A one-dimensional cluster A₃BC with contact forces

The real line holds three bosons A of mass 2, one particle B of mass 1 and one particle C of mass 2. H = Σpᵢ²/2mᵢ + Σgᵢⱼδ(xᵢ − xⱼ) over ten pairs (ħ = 1), where g(AA) = 0, g(AB) = −1, g(AC) = −2 and g(BC) = −2. Is A₃BC stable, and where is the bottom E of its spectrum?

Decimal bounds, including those on the margin of stability, are rounded outwards (lower ones down, upper ones up). Percentages come from the printed bounds.

A pair of reduced mass μ has the cusp exp(−κ|x|), with κ = −μg: κ(AA) = 0 × 1 = 0, κ(AB) = 1 × 2/3 = 2/3, κ(AC) = 2 × 1 = 2 and κ(BC) = 2 × 2/3 = 4/3. So AB is bound at −½ × 2/3 × 1 = −1/3, AC is bound at −½ × 2 × 2 = −2 and BC is bound at −½ × 4/3 × 2 = −4/3.

Hall–Post: the internal kinetic energy is the sum of the pairs' relative ones with weights (mᵢ + mⱼ)/9, and each weight divides that pair's energy. That gives E ≥ −3 × (1/3)/(1/3) − 3 × 2/(4/9) − (4/3)/(1/3) = −41/2 = −20.5000.

Barta: E is at least the least Hψ/ψ of any positive ψ. The product ψ of the ten cusps cancels every δ, and decays in each gap at the rate a = Σκ of the pairs spanning it. With vᵢ = −∂ᵢ ln ψ/mᵢ, the ten orderings up to reflection have
ordering | a | v | Hψ/ψ = −Σ½mv² | probability
AAABC | 8/3, 16/3, 8, 22/3 | −4/3, −4/3, −4/3, 2/3, 11/3 | −19 | 35/944
AAACB | 8/3, 16/3, 8, 10/3 | −4/3, −4/3, −4/3, 7/3, 10/3 | −49/3 | 77/944
AABAC | 8/3, 16/3, 6, 22/3 | −4/3, −4/3, −2/3, −2/3, 11/3 | −53/3 | 35/708
AABCA | 8/3, 16/3, 6, 8/3 | −4/3, −4/3, −2/3, 5/3, 4/3 | −25/3 | 385/2832
AACAB | 8/3, 16/3, 14/3, 10/3 | −4/3, −4/3, 1/3, 2/3, 10/3 | −29/3 | 33/236
AACBA | 8/3, 16/3, 14/3, 8/3 | −4/3, −4/3, 1/3, 2, 4/3 | −67/9 | 165/944
ABAAC | 8/3, 14/3, 6, 22/3 | −4/3, −2, −2/3, −2/3, 11/3 | −163/9 | 10/177
ABACA | 8/3, 14/3, 6, 8/3 | −4/3, −2, −2/3, 5/3, 4/3 | −79/9 | 55/354
ACAAB | 8/3, 6, 14/3, 10/3 | −4/3, −5/3, 2/3, 2/3, 10/3 | −11 | 22/177
BAAAC | 10/3, 14/3, 6, 22/3 | −10/3, −2/3, −2/3, −2/3, 11/3 | −61/3 | 8/177
The least value, in BAAAC, proves E ≥ −61/3 ≥ −20.3334. The probabilities go as 1/Πa, and averaging gives E ≤ −6037/531 ≤ −11.3691.

The v need not be a gradient. Squaring ∂ᵢ + mᵢvᵢ proves E ≥ −max Σ½mv² whenever the separation speeds of two neighbours, before and after their exchange, add up to at least −2g: 0 for AA, 2 for AB, 4 for AC and 4 for BC. The optimum rounds to this, with v reversed and negated in mirror images.
ordering | v | Σ½mv²
AAABC | −1.06, −1.06, −1.06, 0.43, 2.95 | 12.16575
AAACB | −1.13, −1.13, −1.13, 1.76, 3.24 | 12.1771
AABAC | −1.27, −1.27, −0.62, −0.11, 2.96 | 12.1917
AABCA | −1.58, −1.58, −0.87, 1.33, 2.26 | 12.24775
AACAB | −1.57, −1.57, 0.18, 1.29, 3.33 | 12.17075
AACBA | −1.69, −1.69, 0.29, 2.09, 2.05 | 12.18285
ABAAC | −1.51, −1.64, −0.29, −0.29, 2.9 | 12.2031
ABACA | −1.82, −1.97, −0.68, 1.34, 2.15 | 12.13335
ACAAB | −2.02, −1.34, 0.91, 0.91, 3.06 | 12.214
BAAAC | −2.63, −0.5, −0.5, −0.5, 2.82 | 12.16085
In AACAB, for instance, AA has 2 × 0 = 0, AC has 1.75 + 2.25 = 4 with ACAAB, CA has 1.11 + 2.89 = 4 with AAACB and AB has 2.04 − 0.04 = 2 with AACBA. Hence E ≥ −12.24775.

For an upper bound, let the rate in a gap depend freely on the two groups that it separates: a = 3.3 for A–A₂BC, 3.2 for B–A₃C, 6.4 for C–A₃B, 5.8 for A₂–ABC, 5.2 for AB–A₂C, 6.3 for AC–A₂B and 7.3 for BC–A₃.
ordering | probability | v | Σ½mv² | contacts Σga
AAABC | 0.0509 | −1.65, −1.25, −0.75, 0.9, 3.2 | 15.49 | −7.3 − 12.8 = −20.1
AAACB | 0.1018 | −1.65, −1.25, −0.75, 2.05, 3.2 | 14.17 | −14.6 − 6.4 = −21
AABAC | 0.0590 | −1.65, −1.25, −0.5, −0.05, 3.2 | 14.65 | −5.8 − 6.3 − 12.8 = −24.9
AABCA | 0.1143 | −1.65, −1.25, −0.5, 1.5, 1.65 | 9.383 | −5.8 − 12.6 − 6.6 = −25
AACAB | 0.1429 | −1.65, −1.25, 0.3, 1, 3.2 | 10.50 | −11.6 − 10.4 − 3.2 = −25.2
AACBA | 0.1385 | −1.65, −1.25, 0.3, 1.9, 1.65 | 8.903 | −11.6 − 10.4 − 3.3 = −25.3
ABAAC | 0.0658 | −1.65, −1.9, −0.55, −0.05, 3.2 | 15.07 | −3.3 − 5.2 − 12.8 = −21.3
ABACA | 0.1275 | −1.65, −1.9, −0.55, 1.5, 1.65 | 9.803 | −3.3 − 5.2 − 12.6 − 6.6 = −27.7
ACAAB | 0.1315 | −1.65, −1.5, 0.55, 1, 3.2 | 11.40 | −6.6 − 12.6 − 3.2 = −22.4
BAAAC | 0.0678 | −3.2, −1, −0.55, −0.05, 3.2 | 16.67 | −3.2 − 12.8 = −16
The unrounded entries give E ≤ −11.7864, and sums of 3, 8 and 24 such functions, with identical particles told apart and then symmetrized, give −11.8778, −11.9093 and −11.9256 (2.6 s).

Against E ≤ −11.9256, relative gaps are 72% for Hall–Post, 71% for Barta and 2.2% for the unrounded v, whose bound is −12.1845 (20 ms). Uncertified, the optimum's multipliers (and the trial state) give probability 0.136 (0.142) to AACAB, 0.127 (0.131) to ACAAB and 0.110 (0.126) to AACBA, the trial state's three likeliest orderings, while ⟨δ⟩ is 1.43 (1.54) for AA, 1.64 (1.65) for AB, 2.53 (2.46) for AC and 2.13 (2.10) for BC.

The same bound on the fragments gives thresholds of at least −8.2337 for A + A₂BC, at least −6.7500 for B + A₃C, at least −4.6206 for AB + A₂C, at least −4.5756 for A₂ + ABC, at least −2.7640 for AC + A₂B, −4/3 for BC + A₃ and at least −1.2510 for C + A₃B. So A₃BC is stable, by at least 3.6919, or about 31% of |E|.